Weighted clusters for the SU(3) Heisenberg model on the staggered dimer cubic lattice, J = (1, 0.2, 0.6)

SU(3) spins, each with three colours, sit on the infinite staggered dimer cubic lattice. Its 3D cell has two sites (A1, A2), and A2(−1,1,1) is A2 shifted by (−1,1,1) cells. Each cell's six bonds form three symmetry classes:
class 1, J₁ = 1: A1–A2 (making dimers)
class 2, J₂ = 0.2: A1–A2(−1,1,1) (making dimers)
class 3, J₃ = 0.6: A1–A2(−1,0,0), A1–A2(0,0,1), A1–A2(−1,1,0), A1–A2(0,1,1) (making sheets)
H = Σ J Pᵢⱼ counts each bond once. Pᵢⱼ swaps two sites' colours. Bound the ground-state energy per site, e.

Bounds are rounded outwards (lower ones down, upper ones up). Gaps and percentages come from the printed numbers.

Let p₁, p₂, p₃ be the means of ⟨P⟩ over each class. Then e = 0.5 p₁ + 0.1 p₂ + 1.2 p₃. The contents of Young diagrams with at most three rows show p₁ ≥ −1 on a bond, p₁ + 4p₃ ≥ −2 on a five-arm star (A1, A2, A2(−1,0,0), A2(0,0,1), A2(−1,1,0), A2(0,1,1)) and p₁ + p₂ + 4p₃ ≥ −2 on a six-arm star (A1, A2, A2(−1,0,0), A2(0,0,1), A2(−1,1,0), A2(0,1,1), A2(−1,1,1)). Multiplying by 0.2, 0.2 and 0.1 and summing gives e ≥ −0.8000.

Any state bounds e from above. These repeat a unit along the given cell vectors, perhaps with commuting or disjoint gates on top, so that interval arithmetic can evaluate them on the infinite lattice.
optimized unit | repeated by | e ≤
two unentangled spins | (1,0,0) (0,1,0) (0,0,1) | 10⁻⁶
two 10-site clusters | (2,−1,−1) (1,0,2) (0,2,0) | −0.2730
two 10-site clusters joined by six 3-site and one 2-site gate | (2,−1,−1) (1,0,2) (0,2,0) | −0.3177

For Anderson's cluster bound, spread one cell's total couplings, 1 for p₁, 0.2 for p₂ and 2.4 for p₃, over the matching terms in a cluster, to make an operator W. Averaged over its symmetry copies, ⟨W⟩ = 2e in the ground state, so e ≥ λ/2 for its lowest eigenvalue λ. The weights can be tuned, and other terms added with weights that cancel over equivalent places, since neither changes that average. These are five of 38 clusters tried with tuned weights, each the best trade-off of bound and simplicity in its size range, except III, picked as a weaker contrast:
I, a class-3 bond with four of its ten neighbours: A1, A2(−1,0,0), A1(−1,0,0), A2(−1,1,1), A1(0,−1,0), A1(−1,0,−1)
II, A1 with its six neighbours and one further site: A1, A2(−1,1,1), A2, A1(−1,1,1), A2(−1,0,0), A2(0,0,1), A2(−1,1,0), A2(0,1,1)
III, a square with four of its 16 neighbours: A1, A2, A1(1,0,0), A2(0,1,1), A2(−1,0,0), A1(0,−1,−1), A1(1,−1,−1), A2(−1,1,1)
IV, A1 with its six neighbours and two further sites: A1, A2(−1,1,1), A2, A1(−1,1,1), A1(1,−1,−1), A2(−1,0,0), A2(0,0,1), A2(−1,1,0), A2(0,1,1)
V, A1 with its six neighbours and four further sites: A1, A2(−1,1,1), A2, A2(−1,0,0), A2(0,0,1), A2(−1,1,0), A2(0,1,1), A1(−1,0,0), A1(0,0,1), A1(−1,1,0), A1(0,1,1)

The table has certified lower bounds on e, with the number of free weights in brackets. The gap is from a row's best bound to the best trial state's energy, relative to 0.9177, that state's depth below the infinite-temperature energy 0.6.
cluster | sites | bonds by class | equal weights | tuned weights | added pair terms | added three-site terms | gap | seconds
I | 6 | 1+1+4 | −0.9288 | −0.9020 (2) | −0.8663 (4) | −0.8593 (8) | 59% | 0.2
II | 8 | 2+1+4 | −0.8224 | −0.7781 (1) | −0.7583 (3) | −0.7583 (5) | 48% | 0.4
III | 8 | 1+4+4 | −1.1477 | −1.1437 (1) | −1.1204 (2) | −1.0857 (4) | 84% | 0.4
IV | 9 | 2+2+4 | −0.8768 | −0.7781 (2) | −0.7542 (5) | −0.7542 (9) | 48% | 0.9
V | 11 | 5+1+8 | −0.8130 | −0.7086 (2) | −0.6785 (6) | not run | 39% | 10
On V, tuned weights close 21% of the gap from −0.8130 and added pair terms 6.1%. The 6 sites of I beat the 8 of III by 0.2264.

Number the sites of V from 1 to 11. Each row's terms share its weight evenly.
for | terms | equal weight | mean in a ground state of that W | tuned weight
p₁ | 1–3 | 0.2 | −0.219 | 0.66
p₁ | 4–8, 5–9, 6–10, 7–11 | 0.8 | −0.762 | 0.34
p₂ | 1–2 | 0.2 | 0.384 | 0.2
p₃ | 1–4, 1–5, 1–6, 1–7 | 1.2 | −0.416 | 2.19
p₃ | 2–8, 2–9, 2–10, 2–11 | 1.2 | −0.459 | 0.21
Equal weights let p₁ be −0.762 on 4–8 but −0.219 on the equivalent 1–3. Tuning gives these two terms the weights 0.085 and 0.66, and both means become −0.714 in a mixture of the tuned W's lowest states. For the Young diagrams [5,4,2], [5,5,1], [5,3,3], [4,4,3], [6,4,1], W's lowest levels are −1.4171, −1.4170, −1.4079, −1.3914, −1.3343, and no other sector goes below the least of them. With these rounded weights, interval Cholesky factorization proves W ≥ −1.4171, so e ≥ −0.7086.

That optimum still tells apart operators that the lattice makes equivalent. Added terms equalize the set below, the best of up to four tried, using two of the four further free weights.
added terms | mean beforehand | weight
P on 1–8, 1–9, 1–10, 1–11 | 0.401 | 0.186
P on 2–4, 2–5, 2–6, 2–7 | 0.333 | 0.056
P on 3–4, 3–5, 3–6, 3–7 | 0.072 | −0.242
The five earlier weights are now 0.957, 0.043, 0.2, 2.365, 0.035. With this rounding, W ≥ −1.3573, so e ≥ −0.6787, a gain of 0.0299. The table's −0.6785 comes from a separate certificate, with all six free weights tuned to seven decimals.

The best lower bound is the table's entry for V with added pair terms, whose certificate isn't printed. So −0.6785 ≤ e ≤ −0.3177, which is 0.3177 to 0.6785 below the unentangled state's 0.
uncertified mean | optimum of cluster V | best trial state | difference × coefficient in e
p₁ | −0.5928 | −0.7667 | −0.0870
p₂ | 0.1983 | 0.4330 | 0.0235
p₃ | −0.3349 | 0.0186 | 0.4242
The last column adds up to 0.3607, which differs from cluster V's gap of 0.3608 owing to rounding.

Retuning cluster IV, without added terms, at other values of J₃ gives these bounds, beside its uncertified means:
J₃ | e ≥ | p₁ | p₂ | p₃
0 | −0.5183 | −0.97 | −0.34 | 0.33
0.2 | −0.5815 | −0.99 | 0.08 | −0.24
0.4 | −0.6791 | −0.99 | 0.13 | −0.25
0.8 | −0.8776 | −0.99 | 0.16 | −0.25
1 | −0.9867 | −0.21 | 0.10 | −0.45
1.4 | −1.3568 | −0.09 | 0.12 | −0.47
Used as a trial state at another J₃, the original ground state has energy e + (2p₃)(J₃ − 0.6), which can't be below that row's bound. Since e ≤ −0.3177, J₃ = 1.4 gives p₃ ≥ (−1.3568 + 0.3177)/1.6 ≥ −0.650 and J₃ = 0 gives p₃ ≤ (−0.5183 + 0.3177)/(−1.2) ≤ 0.168.